A ground-state bootstrap for a spin-½ chain with YXY, XX, XZ and Z terms

Each site n ∈ ℤ has a spin ½, with Pauli matrices Xₙ, Yₙ, Zₙ, and

H = Σₙ [−YₙXₙ₊₁Yₙ₊₂ + XₙXₙ₊₁ − 0.5 (XₙZₙ₊₁ + Zₙ)].

Without a trial state, bound ⟨Zₙ⟩ and the energy per site, e, in every translation-invariant ground state.

Bounds are rounded outwards (lower ones down, upper ones up). Widths and percentages come from the printed bounds.

A ground state is stationary and no local operator A can lower its energy, so ⟨[H, A]⟩ = 0 and ⟨A†[H, A]⟩ ≥ 0. Here

[H, Xₙ] = 2i(−0.5Yₙ − 0.5Xₙ₋₁Yₙ + Yₙ₋₂Xₙ₋₁Zₙ + ZₙXₙ₊₁Yₙ₊₂),
[H, Yₙ] = 2i(0.5Xₙ + 0.5Xₙ₋₁Xₙ + Xₙ₋₁Zₙ + ZₙXₙ₊₁ − 0.5ZₙZₙ₊₁ − Yₙ₋₁ZₙYₙ₊₁),
[H, Zₙ] = 2i(−Xₙ₋₁Yₙ − YₙXₙ₊₁ + 0.5YₙZₙ₊₁ − Yₙ₋₂Xₙ₋₁Xₙ + Yₙ₋₁YₙYₙ₊₁ − XₙXₙ₊₁Yₙ₊₂).

A semidefinite program over locally translation-invariant density matrices on four spins gives only ⟨Zₙ⟩ ≥ −1. Each line adds one equation, or the real part of one inequality, rescaled and with its strings translated to the origin. It was picked for its gain and brevity, from up to 12 violated ones tried at that step. Its value at the previous optimum and the program's new bound follow.
- A = Z₁ + iX₁Y₂ + 2iY₁X₂: ⟨9Z₁ − 12X₁X₂ + 4X₁Z₂ + 4Y₁Y₂ − Z₁X₂ − 2Z₁Z₂ − 4X₁X₃ + 2X₁Z₃ + 8Y₁X₂Y₃ − 2Y₁X₂Y₄⟩ ≥ 4 (was −11.00), and now ⟨Zₙ⟩ ≥ −0.533.
- A = Y₁X₂: ⟨2Z₁ + X₁X₂ − Y₁Y₂ + X₁X₂X₃ + 2X₁Z₂X₃ + 2Y₁Z₂X₃Y₄⟩ = 0 (was −1.97), and now ⟨Zₙ⟩ ≥ −0.480.
- A = Y₁Y₂Y₃: ⟨2Z₁ − X₁Y₂Y₃ − Y₁X₂Y₃ − Y₁Y₂X₃ + 2Y₁Z₂Y₄ + 2Y₁Z₃Y₄ − X₁X₂Y₃Y₄ − 2X₁Z₂Y₃Y₄ − 2Y₁Y₂Z₃X₄ + Y₁Y₂Z₃Z₄⟩ = 0 (was −2.11), and now ⟨Zₙ⟩ ≥ −0.455.
- A = Y₁Z₂: ⟨Z₁ − X₁Z₂ − 2Y₁Y₂ − X₁X₂Z₃ − 2X₁Z₂Z₃ + 2Y₁Y₂X₃ − Y₁Y₂Z₃ + 2Y₁X₂X₃Y₄⟩ = 0 (was −0.84), and now ⟨Zₙ⟩ ≥ −0.432.

Starting afresh from ⟨Zₙ⟩ ≤ 1:
- A = X₁Y₂: ⟨X₁ + 2Z₁ + X₁X₂ − Y₁Y₂ − X₁Y₂Y₃ + 2X₁Z₂X₃ − X₁Z₂Z₃ + 2Y₁X₂Z₃Y₄⟩ = 0 (was 2.00), and now ⟨Zₙ⟩ ≤ 0.816.
- A = Y₁: ⟨X₁ + X₁X₂ + 2X₁Z₂ + 2Z₁X₂ − Z₁Z₂ − 2Y₁Z₂Y₃⟩ = 0 (was −0.94), and now ⟨Zₙ⟩ ≤ 0.798.
- A = Z₁Y₂: ⟨2Y₁Y₂ + Z₁X₂ − 2X₁Y₂Y₃ + 2Z₁Z₂X₃ − Z₁Z₂Z₃ − 2Y₁X₂X₃Y₄⟩ = 0 (was 0.35), and now ⟨Zₙ⟩ ≤ 0.787.
- A = Y₁X₂: ⟨2Z₁ + X₁X₂ − Y₁Y₂ + X₁X₂X₃ + 2X₁Z₂X₃ + 2Y₁Z₂X₃Y₄⟩ = 0 (was 0.25), and now ⟨Zₙ⟩ ≤ 0.783.

Starting afresh from e ≤ 1.537:
- A = Y₁ − iZ₁X₂: ⟨Z₁ − 4X₁X₂ + X₁Z₂ − 2X₁X₃ + 4Y₁X₂Y₃⟩ ≥ 2 (was −7.49), and now e ≤ 0.058.
- A = Y₁ + iY₁Y₂ + iZ₁Z₂: ⟨X₁ − 3Z₁ + 11X₁X₂ − 8X₁Z₂ + 2Z₁X₂ − Z₁Z₂ − 8X₁X₃ − 2X₁Z₃ − 10Y₁X₂Y₃ − 2Y₁Z₂Y₃⟩ ≤ −2 (was 8.09), and now e ≤ −0.185.
- A = 2X₂ + iY₂ + 2iX₁Y₂: ⟨20X₁ − 17Z₁ + 20X₁X₂ − 22X₁Z₂ + 8X₁X₂X₃ − 4X₁X₂Z₃ − 26Y₁X₂Y₃⟩ ≤ −12 (was −1.94), and now e ≤ −0.239.

The state may be averaged over complex conjugation and over the Pauli strings that commute with H, which settles many equations. With the remaining ones that fit the window (for single strings A within it), and the inequalities of all A on k adjacent spins, the bounds are as follows. Widths are those of e, relative to the estimate |e| ≈ 1.26351 from the trial state below.

spins | k | equations | ⟨Zₙ⟩ | e | width / |e| | time
3 | 1 | 1 | −0.867 to 0.985 | −1.535 to −0.072 | 116% | 0.07 s
4 | 2 | 6 | −0.252 to 0.757 | −1.461 to −0.556 | 72% | 0.1 s
5 | 3 | 28 | −0.050 to 0.560 | −1.3350 to −0.842 | 39% | 2 s
6 | 3 | 120 | −0.008 to 0.527 | −1.333 to −0.861 | 37% | 27 s

A matrix-product state of bond dimension 32 has ⟨Zₙ⟩ = 0.2290 and proves e ≤ −1.26351. On five spins:

conditions | ⟨Zₙ⟩
equations only | −0.617 to 0.669
equations, k = 1 | −0.400 to 0.669
equations, k = 2 | −0.195 to 0.662
equations, k = 3 | −0.050 to 0.560
e ≤ −1.26351 only | −0.030 to 0.499
equations, k = 3, e ≤ −1.26351 | 0.074 to 0.369

On five spins positivity alone gives e ≥ −1.3418, and commutators raise that to −1.3350, closing about 9% of its gap to −1.26351. Without a trial state, the best bounds are −0.008 ≤ ⟨Zₙ⟩ ≤ 0.527 and −1.333 ≤ e ≤ −0.861. They come from the first table's row for six spins. The programs' certificates are not printed.